Two-photon Rabi model: can a converged truncation be trusted?

A doublet (σz = ±1, σ₊ = σ₋† = |↑⟩⟨↓|) couples to an untruncated oscillator a. In units of a's quantum,
H = a†a + 4σz + 0.52(a² + a†²)(σ₊ + σ₋).
Among the states that H connects to |0,↓⟩ (no quanta), the lowest level seems to settle when a few are kept. Is that plateau the sector's ground energy?

Bounds are rounded outwards (lower ones down, upper ones up).

a²σ₊ annihilates |0,↓⟩, and a†²σ₊ and a†²σ₋ alternately generate |0,↓⟩, |2,↑⟩, |4,↓⟩, |6,↑⟩, |8,↓⟩, …. In this chain d(n) = ⟨n|H|n⟩ and β(n) = ⟨n−1|H|n⟩², counting sites from 0.
|4j,↓⟩: d(2j) = 4j − 4, β(2j) = 0.2704(4j)(4j−1).
|4j+2,↑⟩: d(2j+1) = (4j+2) + 4 = 4j + 6, β(2j+1) = 0.2704(4j+2)(4j+1).
Thus d = −4, 6, 0, 10, 4, 14, 8, 18, … and β = 0, 0.5408, 3.2448, 8.112, 15.1424, 24.336, 35.6928, 49.2128, ….

Cut after sites 1, 2, 3, 4, 6 and 8, the chain gives the upper bounds −4.0537906, −4.0584087, −4.0592498, −4.0594076, −4.0594567 and −4.0594607.

Further along, a flat wave of alternating sign has about this energy:
n | (d(n) + d(n+1))/2 | β(n+1) | β(n+2) | mean d minus both √β
2 | 5 | 8.112 | 15.1424 | −1.74
4 | 9 | 24.336 | 35.6928 | −1.91
10 | 21 | 124.9248 | 149.2608 | −2.39
20 | 41 | 465.6288 | 511.5968 | −3.20
40 | 81 | 1795.9968 | 1885.2288 | −4.80
100 | 201 | 10978.7808 | 11197.8048 | −9.60
200 | 401 | 43589.0208 | 44024.3648 | −17.6
400 | 801 | 173705.5008 | 174573.4848 | −33.6

Far out, d grows as 4j and √β as 2.08j. Put the amplitudes 1, −1, … on the 40 sites from n = 2j, which have 39 links between them. The energy is (Σd − 2Σ√β)/40:
j | Σd | Σ√β ≥ | energy ≤
10 | 3160 | 1612.22 | −1.6
50 | 9560 | 4857.04 | −3.8
100 | 17560 | 8913.05 | −6.6
200 | 33560 | 17025.05 | −12.2
1000 | 161560 | 81921.05 | −57.0
Its leading term is (4 − 78·2.08/40)j ≈ −0.0560j, which tends to −∞. So H has no lower bound in this sector, and −4.0594607 is not a ground-state energy.

Longer cuts give −4.0594612 after site 60, −6.66 after site 100 and −14 after site 200.